Moment hierarchy for the transverse-field Ising antiferromagnet on a bond-depleted triangular lattice, J = (1, 1, 1), h = 0.8

Spins 1/2 with Pauli matrices X, Y, Z sit on an infinite triangular lattice with 1/4 of its bonds removed. Its 2D cell has four sites (A1, A2, B1, B2), and B1(0,−1) is B1 shifted by (0,−1) cells. Each cell's nine bonds form three symmetry classes:
class 1, J₁ = 1: A1–A2 (making dimers)
class 2, J₂ = 1: A1–B1, A1–B2, A2–B1, A2–B2 (making squares)
class 3, J₃ = 1: A1–B1(0,−1), A1–B2(−1,1), A2–B1(1,−1), A2–B2(0,1) (making squares)
H = Σ J ZᵢZⱼ − h Σ Xᵢ counts each bond once, with h = 0.8. Bound the ground-state energy per site, e.

Bounds and proved ranges are rounded outwards (lower ends down, upper ends up). Gaps and percentages come from the printed numbers.

Let z₁, z₂, z₃ be the means of ⟨ZZ⟩ over each class and x(A), x(B) those of ⟨X⟩ over each letter's sites. Then e = 0.25 z₁ + z₂ + z₃ − 0.4 x(A) − 0.4 x(B). Squares give a first bound. Products are symmetrized, so that anticommuting strings cancel, and a string outside H is bounded by ±1.
Call A1 site 0 and A2, B1, B2, B1(0,−1), B2(−1,1) sites 1 to 5, with T₁ = Z₀Z₁, T₂ = Z₀Z₂+Z₀Z₃, T₃ = Z₀Z₄+Z₀Z₅ and T₄ = X₀. For V = 2.2 + T₃ − 0.8 T₄,
  0 ≤ V² = 4.84 + 4.4 T₃ − 3.52 T₄ + T₃² − 1.6 T₃T₄ + 0.64 T₄².
On average T₃ = 2z₃, T₄ = x(A), T₃² ≤ 4, T₃T₄ = 0 and T₄² = 1, so 8.8 z₃ − 3.52 x(A) ≥ −9.48.
Call B1 site 0 and A1, A2, A1(0,1), A2(−1,1) sites 1 to 4, with T₁ = Z₀Z₁+Z₀Z₂, T₂ = Z₀Z₃+Z₀Z₄ and T₃ = X₀. For V = 2.1 + T₁ − 0.8 T₃,
  0 ≤ V² = 4.41 + 4.2 T₁ − 3.36 T₃ + T₁² − 1.6 T₁T₃ + 0.64 T₃².
On average T₁ = 2z₂, T₃ = x(B), T₁² = 2 + 2z₁, T₁T₃ = 0 and T₃² = 1, so 2z₁ + 8.4 z₂ − 3.36 x(B) ≥ −7.05.
Multiplying by 5/44 and 5/42 and adding gives e ≥ −1.91656 + R, with the remainder R = 0.01191 z₁ (rounded away from zero). Since z₁ ≥ −1, R ≥ −0.01191. So e ≥ −1.9285.

Any state bounds e from above. These repeat a unit along the given cell vectors, perhaps with commuting or disjoint gates on top, so that interval arithmetic can evaluate them on the infinite lattice.
optimized unit | repeated by | e ≤
four unentangled spins | (1,0) (0,1) | −1.8431
four spins with 9 commuting gates exp(−iθSᶻSᶻ), one a bond, in local axes | (1,0) (0,1) | −1.8437
one 16-site cluster | (2,0) (0,2) | −1.8436
one 16-site cluster joined by three 4-site gates | (2,0) (0,2) | −1.8437

The matrix ⟨P†Q⟩ over any list of operators is positive semidefinite in every state. A ground state averaged over symmetries keeps its energy, so entries can be equated under translations and 4 point operations, and many vanish or coincide by spin symmetries and time reversal. Optimizing over the remaining entries, or moments, is a semidefinite program, whose dual certificate is verified in interval arithmetic. Lists are centred on A1 and B1, with 1 included, and reach is the sum of an operator's sites' distances from the centre, in bonds. For example, with A1, A2, B1, B1(0,−1) as sites 0 to 3, the matrix's real part includes
P \ Q | Z₀ | Z₁ | Z₂ | Z₃ | iY₀
Z₀ | 1 | z₁ | z₂ | z₃ | x(A)
Z₁ | z₁ | 1 | z₂ | ⟨Z₁Z₃⟩ | 0
Z₂ | z₂ | z₂ | 1 | ⟨Z₂Z₃⟩ | 0
Z₃ | z₃ | ⟨Z₁Z₃⟩ | ⟨Z₂Z₃⟩ | 1 | 0
iY₀ | x(A) | 0 | 0 | 0 | 1

rung | operators added (how many at each centre) | moments | e ≥ | relative gap to −1.8437 | uncertified z₁, z₂, z₃, x(A), x(B) | seconds
1 | X, Y, Z to reach 1 (18+15); H's own bond strings to reach 1 (5+4) | 50 | −1.8688 | 1.4% | 0.79, −0.90, −0.93, 0.31, 0.28 | <0.1
2 | X, Y, Z to reach 3 (87+87); H's own bond strings to reach 6 (50+50) | 608 | −1.8567 | 0.71% | 0.88, −0.93, −0.94, 0.29, 0.24 | 0.4
3 | other Pauli strings on bonds to reach 2 (56+40) | 1381 | −1.8446 | 0.049% | 0.93, −0.94, −0.94, 0.27, 0.21 | 2
4 | X, Y, Z to reach 4 (144+141); H's own bond strings to reach 8 (89+86); other Pauli strings on bonds to reach 4 (184+184) | 4080 | −1.8441 | 0.022% | 0.93, −0.94, −0.94, 0.27, 0.21 | 21

Starting from rung 3's −1.8446, each group of operators is either dropped or extended by one shell, and the extensions' gains were used to choose rung 4:
operators | e ≥ if dropped | next reach (how many) | moments | e ≥ if extended
X, Y, Z | −1.8457 | 4 (144+141) | 1875 | −1.8445
H's own bond strings | −1.8451 | 7 (79+82) | 1738 | −1.8446
other Pauli strings on bonds | −1.8567 | 3 (152+152) | 2670 | −1.8441

Rung 4 raises the −1.9285 worked out above to −1.8441, with a separate certificate that isn't printed. So −1.8441 ≤ e ≤ −1.8437. Diagonalizing 16 sites with periods (2,−2) (1,1) gives an uncertified −1.8438. Minimizing and maximizing a mean under rung 3 and e ≤ −1.8437 bounds it too.
symmetry-averaged mean | rung 4, uncertified | best trial state | proved range
z₁ | 0.928 | 0.929 | 0.907 to 0.944
z₂ | −0.943 | −0.944 | −0.953 to −0.930
z₃ | −0.943 | −0.944 | not run
x(A) | 0.267 | 0.265 | not run
x(B) | 0.207 | 0.206 | 0.180 to 0.239
ZZ on A1–A2(−1,0) (2 steps) | 0.928 | not run | 0.908 to 0.945
ZZ on A1–A2(0,−1) (2 steps) | 0.928 | not run | 0.908 to 0.945
ZZ on A1–B1(−1,0) (3 steps) | −0.942 | not run | −0.953 to −0.928
ZZ on A1–A1(1,0) (3 steps) | 0.928 | not run | not run
ZZ on A1–B1(1,0) (4 steps) | −0.942 | not run | not run

At other values of h, rung 3 and a state with commuting gates, its repeating unit and angles chosen afresh for each row, give these bounds, beside some of the rung's uncertified means:
h | e ≥ | e ≤ | relative gap | x(A) | x(B) | ZZ on A1–A2(−1,0)
0.2 | −1.7559 | −1.7558 | 0.0057% | 0.07 | 0.05 | 1.00
0.4 | −1.7735 | −1.7733 | 0.011% | 0.13 | 0.10 | 0.98
0.6 | −1.8029 | −1.8026 | 0.017% | 0.20 | 0.15 | 0.96
1 | −1.8988 | −1.8968 | 0.11% | 0.34 | 0.27 | 0.89
1.2 | −1.9662 | −1.9621 | 0.21% | 0.41 | 0.33 | 0.83
1.6 | −2.1424 | −2.1302 | 0.57% | 0.55 | 0.47 | 0.70